Which importance score picks the best cubic operators

Example 1: CF⁻ at 1.61 Å (triplet), in 6-31G*

CF⁻, with its nuclei 1.61 Å apart along z. We keep 12 electrons in 26 localized ROHF/6-31G* orbitals of the triplet, and freeze 4 core electrons. Filled in Hartree–Fock: 1 = s(C), 2 = σ(C–F), 3 = s(F), 4 = px(F), 5 = py(F). Half filled: 6 = px(C), 7 = py(C). Empty: 8 = σ*(C–F). Outer (empty, and beyond the valence shells): 9–17 = s, px, py, pz, dxy, dyz, dz², dxz, dx²−y² on C; 18–26 = s, px, py, pz, dxy, dyz, dz², dxz, dx²−y² on F.

H is the Hamiltonian in these orbitals, defined by its integrals rounded to doubles, and E₀ is its lowest triplet energy, in this finite basis and not the continuum. Energies are in millihartree, measured from the Hartree–Fock energy, rounded to −137.12510 hartree. Hartree–Fock means the solution that our iterations reach, which need not be the lowest. Bounds are proved, rounding errors included, and other numbers are only computed. The bounds are rounded outwards, and the windows between them come from the printed numbers. A solve can stop short of its optimum, usually by under 0.1 millihartree, so two solves of the same program can differ slightly.

A lower bound L comes from a semidefinite program that writes H − L as a sum of squares, plus terms that vanish at this electron number and spin. The P, Q and G conditions supply the squares O†O in which O is a sum of terms a_p a_q (P), of terms a†_p a†_q (Q), or of terms a†_p a_q and a constant (G). The T2′ condition supplies (C + u)†(C + u) + (C + v)(C + v)†, whose three-body parts cancel. Here C is a sum of cubic terms a†_p a_q a_r, and u and v are sums of single annihilators. We take the state with S_z = S, and use the terms of T2′ that change S_z by ½. The dual program minimizes the energy over one- and two-electron density matrices that give the vanishing terms a zero mean and no allowed square a negative one. No real state need have these relaxed density matrices. A square's mean is a quadratic form in its coefficients, so each condition says that this form's matrix has no negative eigenvalue. To write it, we normal-order the terms with respect to Hartree–Fock, and count distinct products of spin-orbital operators as orthonormal.

An upper bound comes from a trial state, for which we try two or more choices of orbitals and starting point, suggested by a rough solve with T2′, and keep the most promising. Apart from the bound, we compute the state's second-order perturbation correction, from a random sample of its terms if there are too many to sum.

A selected-CI trial state of about 2 million determinants in localized orbitals gives E₀ ≤ −280.5, and second-order perturbation theory would lower its energy by 0.39. P, Q and G give E₀ ≥ −340.0, so the window between the bounds is 59.5 wide.

The whole T2′ matrix has rows for 26³ = 17576 index triples pqr. It gives E₀ ≥ −282.6, a window of 2.1. We now start from no triples, and add them in batches. In each round every score below proposes the remaining triples that it ranks highest, we solve with each proposal, and we keep the one that gains most. The batches' sizes are drawn at random, first as 2% to 4% of all triples and then as 45% to 90% of those that we have, and rounded to one figure. We stop once we have 97% of the whole matrix's gain, or when the next batch, before rounding, would take us past 70% of its triples. The triples pqr and prq go together, with the larger of their scores. We work out the scores with energies in hartree, and add 10⁻⁷ d_p d_q d_r to break ties. Here d_p is how far the trial state's occupation of p lies from Hartree–Fock's, plus 1 if p is half filled, and Γ_ps,qr = Σ_στ ⟨a†_pσ a†_sτ a_rτ a_qσ⟩ is the two-electron density matrix.
- median change: the median of d_p, d_q and d_r.
- occupied indices: how many of p, q and r are occupied in Hartree–Fock.
- integrals: the sum of (pq|sr)² over s ≠ r.
- amplitudes: the sum over s of the squared first-order amplitude (pq|sr)/(|f_p − f_q| + |f_s − f_r|), with f the diagonal of the spin-averaged Fock matrix, when q and r are occupied and p and s empty or the reverse.
- trial Γ: the sum of Γ_ps,qr² over s in the trial state, for p and s different from q and r.
- discrepancy: the sum over s of the squared difference between the present relaxed Γ_ps,qr and the trial state's.

In order of the orbitals, d = 0.043, 0.047, 0.017, 0.028, 0.028, 1.003, 1.003, 0.055, 0.009, 0.008, 0.008, 0.004, 0.004, 0.003, 0.004, 0.003, 0.004, 0.008, 0.015, 0.015, 0.009, 0.004, 0.004, 0.004, 0.004, 0.004.

Before trying a change, we find the lowest and the fifth-lowest eigenvalue of the enlarged T2′ matrix at the present relaxed density matrices, in thousandths. A negative eigenvalue is a violation, and any above −0.05 is shown as 0. For each proposal we also give its two highest triples, and its commonest patterns. A pattern such as e†ff says that p is an empty valence orbital and q and r are filled, and h is half filled, and o is outer.

Round 1, with a batch of at most 700 triples.
score | highest triples | patterns | lowest eigenvalue | fifth
median change | (6,7,7) (7,7,6) | h†ho 21%, h†eo 10%, e†ho 10% | −2.2 | −0.5
occupied indices | (7,7,7) (6,7,7) | h†ho 21%, f†ff 18%, f†fh 14% | −7.3 | −3.0
integrals | (2,8,2) (3,8,3) | o†oo 18%, o†fo 17%, f†fo 15% | −6.1 | −3.9
amplitudes | (8,2,2) (7,11,11) | f†oo 24%, o†ff 20%, o†fh 17% | −6.0 | −2.0
trial Γ | (2,8,8) (8,2,2) | o†ff 25%, f†oo 20%, f†eo 11% | −8.1 | −4.9
discrepancy | (4,5,4) (5,5,4) | o†ff 21%, f†oo 12% | −10.7 | −8.3
Gains (here and below, from the unrounded bounds), largest first: trial Γ 10.2, discrepancy 9.5, amplitudes 7.4, integrals 6.5, occupied indices 0.79, median change 0.22.
The best proposal makes 700 triples and gives E₀ ≥ −329.8, a window of 49.3.

Round 2, with a batch of at most 500 triples.
score | highest triples | patterns | lowest eigenvalue | fifth
median change | (6,7,7) (7,7,6) | h†ho 28%, e†ho 13%, o†hh 13% | −8.7 | −3.4
occupied indices | (7,7,7) (6,7,7) | f†ff 25%, h†ho 24%, f†fh 20% | −15.3 | −8.9
integrals | (2,8,2) (3,8,3) | o†oo 23%, o†fo 19%, f†fo 13% | −11.5 | −5.5
amplitudes | (7,11,11) (6,10,10) | f†oo 26%, o†fh 23%, h†oo 21% | −2.3 | −1.9
trial Γ | (5,7,2) (4,6,2) | f†oo 34%, o†ff 17%, o†fh 14% | −3.7 | −2.3
discrepancy | (2,4,2) (2,5,2) | o†ff 19%, f†ff 15%, f†oo 14% | −16.1 | −9.4
Gains, largest first: discrepancy 16.6, integrals 14.1, occupied indices 11.7, trial Γ 7.5, amplitudes 6.9, median change 6.0.
The best proposal makes 1199 triples and gives E₀ ≥ −313.2, a window of 32.7.

Round 3, with a batch of at most 1000 triples.
score | highest triples | patterns | lowest eigenvalue | fifth
median change | (6,7,7) (7,6,6) | h†ho 14%, h†fo 13%, f†ho 11% | −4.8 | −2.7
occupied indices | (6,7,7) (7,6,6) | h†fo 26%, f†ho 20%, o†fh 16% | −4.2 | −2.3
integrals | (3,21,3) (3,18,3) | o†oo 24%, o†fo 21%, f†fo 15% | −5.4 | −3.0
amplitudes | (7,11,11) (6,10,10) | f†oo 39%, h†oo 27%, o†fh 16% | −1.9 | −1.7
trial Γ | (21,20,2) (21,19,2) | f†oo 38%, o†fh 11% | −3.3 | −1.9
discrepancy | (5,25,25) (4,23,23) | f†oo 26%, o†fh 15%, o†ff 12% | −3.8 | −2.6
Gains, largest first: integrals 12.5, discrepancy 10.5, trial Γ 9.4, median change 8.1, occupied indices 7.6, amplitudes 6.3.
The best proposal makes 2198 triples and gives E₀ ≥ −300.7, a window of 20.2.

Round 4, with a batch of at most 2000 triples.
score | highest triples | patterns | lowest eigenvalue | fifth
median change | (6,7,7) (7,6,6) | f†fo 19%, h†fo 13%, f†ho 11% | −2.0 | −1.8
occupied indices | (6,7,7) (7,6,6) | f†fo 32%, h†fo 17%, f†ho 14% | −1.7 | −1.5
integrals | (7,16,13) (13,16,7) | o†oo 29%, o†fo 19% | −2.0 | −1.7
amplitudes | (8,7,7) (8,6,6) | f†oo 48%, h†oo 22%, o†fh 13% | −2.0 | −1.3
trial Γ | (19,7,4) (20,6,5) | f†oo 35%, h†oo 11% | −2.1 | −1.9
discrepancy | (4,23,23) (5,25,25) | f†oo 31%, h†oo 12%, o†fh 11% | −2.6 | −2.1
Gains, largest first: discrepancy 11.5, trial Γ 10.9, median change 10.5, occupied indices 9.4, integrals 8.4, amplitudes 8.2.
The best proposal makes 4197 triples and gives E₀ ≥ −289.2, a window of 8.7.

Round 5, with a batch of at most 2000 triples.
score | highest triples | patterns | lowest eigenvalue | fifth
median change | (6,8,7) (7,8,6) | f†fo 30%, h†fo 14%, o†ho 12% | −0.9 | −0.5
occupied indices | (2,7,7) (2,7,6) | f†fo 30%, o†ho 23%, h†fo 14% | −0.7 | −0.4
integrals | (13,16,7) (13,14,6) | o†oo 36%, o†fo 25% | −1.1 | −0.8
amplitudes | (9,7,7) (9,6,6) | o†ho 28%, f†oo 17%, h†fo 14% | −0.7 | −0.6
trial Γ | (3,19,8) (3,20,8) | o†fo 21%, f†oo 15%, f†fo 10% | −0.8 | −0.7
discrepancy | (1,13,11) (11,6,1) | o†fo 29%, f†oo 12%, o†oo 11% | −1.1 | −1.0
Gains, largest first: discrepancy 4.5, integrals 4.3, trial Γ 3.6, median change 2.5, amplitudes 2.1, occupied indices 2.0.
The best proposal makes 6196 triples and gives E₀ ≥ −284.7, a window of 4.2.

Round 6, with a batch of at most 5000 triples.
score | highest triples | patterns | lowest eigenvalue | fifth
median change | (2,7,6) (4,7,7) | o†fo 27%, o†oo 20%, o†ho 13% | −0.8 | −0.4
occupied indices | (2,7,6) (4,7,7) | o†fo 44%, o†ho 21% | −0.9 | −0.4
integrals | (19,19,15) (20,20,15) | o†oo 44%, o†fo 21%, o†ho 12% | −0.6 | −0.5
amplitudes | (7,17,15) (6,17,15) | o†fo 27%, o†ho 21% | −0.8 | −0.4
trial Γ | (2,24,19) (1,15,11) | o†oo 29%, o†fo 26%, o†ho 14% | −0.6 | −0.4
discrepancy | (13,10,2) (10,14,13) | o†fo 32%, o†oo 30%, o†ho 14% | −0.7 | −0.5
Gains, largest first: integrals 1.9, trial Γ 1.8, discrepancy 1.8, occupied indices 1.7, median change 1.6, amplitudes 1.6.
The best proposal makes 11196 triples and gives E₀ ≥ −282.8, a window of 2.3.

So 64% of the triples gain 57.2 of the possible 57.4, or 100%.

Example 2: Cl···H···F with H 2.57 Å from Cl and 0.94 Å from F (doublet), in 6-31G*

The definitions and methods carry over from above, with every symbol now referring to this example.

The reacting complex Cl···H···F, with H 2.57 Å from Cl and 0.94 Å from F, in a straight line. Its nuclei are fixed at these points, in Å:
H 0 0 1.305
Cl 0 0 −1.265
F 0 0 2.245
We keep 15 electrons in 28 localized ROHF/6-31G* orbitals of the doublet, and freeze 12 core electrons. Filled in Hartree–Fock: 1 = σ(H–F), 2 = s(Cl), 3 = pz(Cl), 4 = px(Cl), 5 = sp(F), 6 = py(F), 7 = px(F). Half filled: 8 = py(Cl). Empty: 9 = σ*(H–F). Outer (empty, and beyond the valence shells): 10 = s on H; 11–19 = s, px, py, pz, dxy, dyz, dz², dxz, dx²−y² on Cl; 20–28 = s, px, py, pz, dxy, dyz, dz², dxz, dx²−y² on F.

H is the Hamiltonian in these orbitals, defined by its integrals rounded to doubles, and E₀ is its lowest doublet energy, in this finite basis and not the continuum. Energies are in millihartree, measured from the Hartree–Fock energy, rounded to −559.44430 hartree.

A selected-CI trial state of about 500,000 determinants in natural orbitals gives E₀ ≤ −311.0, and second-order perturbation theory would lower its energy by 0.92. P, Q and G give E₀ ≥ −390.4, so the window between the bounds is 79.4 wide.

The whole T2′ matrix has rows for 28³ = 21952 index triples pqr. It gives E₀ ≥ −314.3, a window of 3.3. We now start from no triples, and add them in batches.
- least change: the least of d_p, d_q and d_r.
- occupied annihilators: how many of q and r are occupied in Hartree–Fock.
- exchange: the exchange integral (pq|qp) times d_r.
- eigenvectors: the squared coefficient of the triple in the ten lowest eigenvectors of the whole T2′ matrix at the present relaxed density matrices, each weighted by the size of its eigenvalue, and averaged over pqr and prq.
- weighted eigenvectors: the triple's diagonal element in the whole T2′ matrix at the present relaxed density matrices, times its squared coefficient in the ten lowest eigenvectors, each weighted by the size of its eigenvalue, and averaged over pqr and prq.

In order of the orbitals, d = 0.028, 0.024, 0.032, 0.031, 0.016, 0.022, 0.022, 1.004, 0.025, 0.002, 0.006, 0.011, 0.005, 0.010, 0.011, 0.011, 0.012, 0.012, 0.011, 0.007, 0.015, 0.015, 0.007, 0.004, 0.004, 0.004, 0.004, 0.004.

Round 1, with a batch of at most 700 triples.
score | highest triples | patterns | lowest eigenvalue | fifth
least change | (8,8,8) (3,8,8) | f†ff 45%, f†fh 14%, f†fe 14% | −6.8 | −4.3
occupied annihilators | (8,8,8) (3,8,8) | o†fh 38%, f†ff 28%, f†fh 14% | −4.6 | −3.8
exchange | (5,8,5) (1,8,1) | o†ho 35%, f†ho 15%, o†fh 15% | −6.1 | −4.1
discrepancy | (2,8,2) (8,8,2) | f†ff 19%, o†ff 16%, f†oo 11% | −26.6 | −8.6
eigenvectors | (2,3,2) (3,3,3) | o†fo 23%, f†ff 14%, f†fo 11% | −27.9 | −11.2
weighted eigenvectors | (8,8,2) (1,9,9) | f†oo 25%, f†ff 11% | −31.2 | −16.2
Gains (here and below, from the unrounded bounds), largest first: weighted eigenvectors 33.2, eigenvectors 21.3, discrepancy 20.3, exchange 2.6, occupied annihilators 1.5, least change 1.1.
The best proposal makes 699 triples and gives E₀ ≥ −357.2, a window of 46.2.

Round 2, with a batch of at most 600 triples.
score | highest triples | patterns | lowest eigenvalue | fifth
least change | (8,3,3) (4,8,8) | f†ff 44%, f†fh 13%, f†fe 11% | −3.7 | −1.3
occupied annihilators | (4,8,8) (1,8,8) | o†fh 42%, f†ff 25%, f†fh 13% | −2.1 | −1.0
exchange | (5,8,5) (1,8,1) | o†ho 40%, o†fh 16%, f†ho 15% | −4.0 | −2.0
discrepancy | (5,8,5) (1,8,1) | o†ff 26%, f†fo 15%, f†ff 15% | −3.4 | −2.5
eigenvectors | (5,5,2) (5,5,5) | o†fo 31%, f†fo 13%, f†ff 13% | −7.8 | −2.8
weighted eigenvectors | (8,18,8) (8,16,8) | f†oo 19%, f†fo 14%, f†ff 13% | −7.2 | −4.1
Gains, largest first: weighted eigenvectors 12.4, eigenvectors 9.7, discrepancy 7.6, exchange 3.8, least change 1.6, occupied annihilators 1.2.
The best proposal makes 1299 triples and gives E₀ ≥ −344.8, a window of 33.8.

Round 3, with a batch of at most 1000 triples.
score | highest triples | patterns | lowest eigenvalue | fifth
least change | (8,3,3) (3,8,4) | f†fo 20%, f†ff 19% | −2.0 | −0.9
occupied annihilators | (1,8,8) (9,8,8) | o†ff 44%, o†fh 24%, f†ff 19% | −2.7 | −1.1
exchange | (26,26,8) (25,25,8) | o†ho 29%, o†fo 21%, o†oo 11% | −2.4 | −1.5
discrepancy | (5,5,3) (1,13,1) | o†ff 28%, f†oo 18%, f†fo 14% | −2.9 | −2.0
eigenvectors | (28,28,9) (3,15,3) | o†fo 32%, o†oo 29% | −3.1 | −2.4
weighted eigenvectors | (8,15,8) (4,15,4) | o†fo 20%, o†oo 14%, f†fo 12% | −3.3 | −3.0
Gains, largest first: weighted eigenvectors 13.8, discrepancy 11.8, eigenvectors 10.5, exchange 5.1, occupied annihilators 5.0, least change 2.1.
The best proposal makes 2298 triples and gives E₀ ≥ −331.0, a window of 20.0.

Round 4, with a batch of at most 1000 triples.
score | highest triples | patterns | lowest eigenvalue | fifth
least change | (3,8,4) (4,8,3) | f†fo 22%, f†ff 16%, o†ff 11% | −0.6 | −0.4
occupied annihilators | (6,8,8) (7,8,8) | o†ff 52%, o†fh 21%, f†ff 16% | −0.8 | −0.5
exchange | (26,26,8) (25,25,8) | o†ho 25%, o†oo 24%, o†fo 16% | −0.9 | −0.7
discrepancy | (7,13,7) (5,13,5) | o†ff 31%, f†oo 28%, f†fo 11% | −1.0 | −0.7
eigenvectors | (27,27,22) (21,22,5) | o†fo 42%, o†oo 29%, f†fo 11% | −1.7 | −1.3
weighted eigenvectors | (24,7,7) (24,6,6) | o†fo 22%, o†oo 17%, f†fo 16% | −1.8 | −1.5
Gains, largest first: weighted eigenvectors 8.2, eigenvectors 5.5, discrepancy 4.9, exchange 2.9, occupied annihilators 2.1, least change 1.1.
The best proposal makes 3297 triples and gives E₀ ≥ −322.9, a window of 11.9.

Round 5, with a batch of at most 2000 triples.
score | highest triples | patterns | lowest eigenvalue | fifth
least change | (3,8,4) (4,8,3) | f†fo 21%, o†fo 14%, o†ff 11% | −0.8 | −0.4
occupied annihilators | (7,8,8) (5,8,8) | o†ff 32%, o†ho 22%, f†ho 11% | −0.9 | −0.7
exchange | (26,26,8) (25,25,8) | o†oo 24%, f†fo 18%, o†ho 14% | −1.1 | −0.7
discrepancy | (7,13,7) (5,13,5) | f†oo 32%, o†ff 23%, f†fo 14% | −0.9 | −0.7
eigenvectors | (28,28,4) (16,15,4) | o†fo 36%, o†oo 31% | −1.4 | −1.3
weighted eigenvectors | (19,2,2) (18,19,4) | o†fo 24%, o†oo 20%, f†fo 12% | −1.7 | −1.3
Gains, largest first: weighted eigenvectors 4.7, eigenvectors 4.4, exchange 4.2, discrepancy 4.0, occupied annihilators 3.2, least change 1.6.
The best proposal makes 5297 triples and gives E₀ ≥ −318.2, a window of 7.2.

Round 6, with a batch of at most 5000 triples.
score | highest triples | patterns | lowest eigenvalue | fifth
least change | (3,8,4) (4,8,3) | o†fo 24%, o†oo 21%, f†fo 13% | −0.3 | −0.3
occupied annihilators | (22,8,8) (21,8,8) | o†fo 35%, f†fo 23%, o†ff 11% | −0.7 | −0.5
exchange | (26,26,8) (25,25,8) | o†fo 31%, o†oo 18%, f†fo 13% | −0.8 | −0.5
discrepancy | (5,13,5) (13,8,7) | o†fo 23%, f†oo 22%, f†fo 11% | −0.9 | −0.6
eigenvectors | (28,28,28) (27,27,21) | o†fo 45%, o†oo 31% | −0.9 | −0.7
weighted eigenvectors | (8,28,8) (4,28,4) | o†fo 34%, o†oo 20% | −1.0 | −0.8
Gains, largest first: weighted eigenvectors 3.3, exchange 3.2, discrepancy 3.2, eigenvectors 2.9, occupied annihilators 2.3, least change 1.4.
The best proposal makes 10296 triples and gives E₀ ≥ −314.9, a window of 3.9.

So 47% of the triples gain 75.5 of the possible 76.1, or 99%.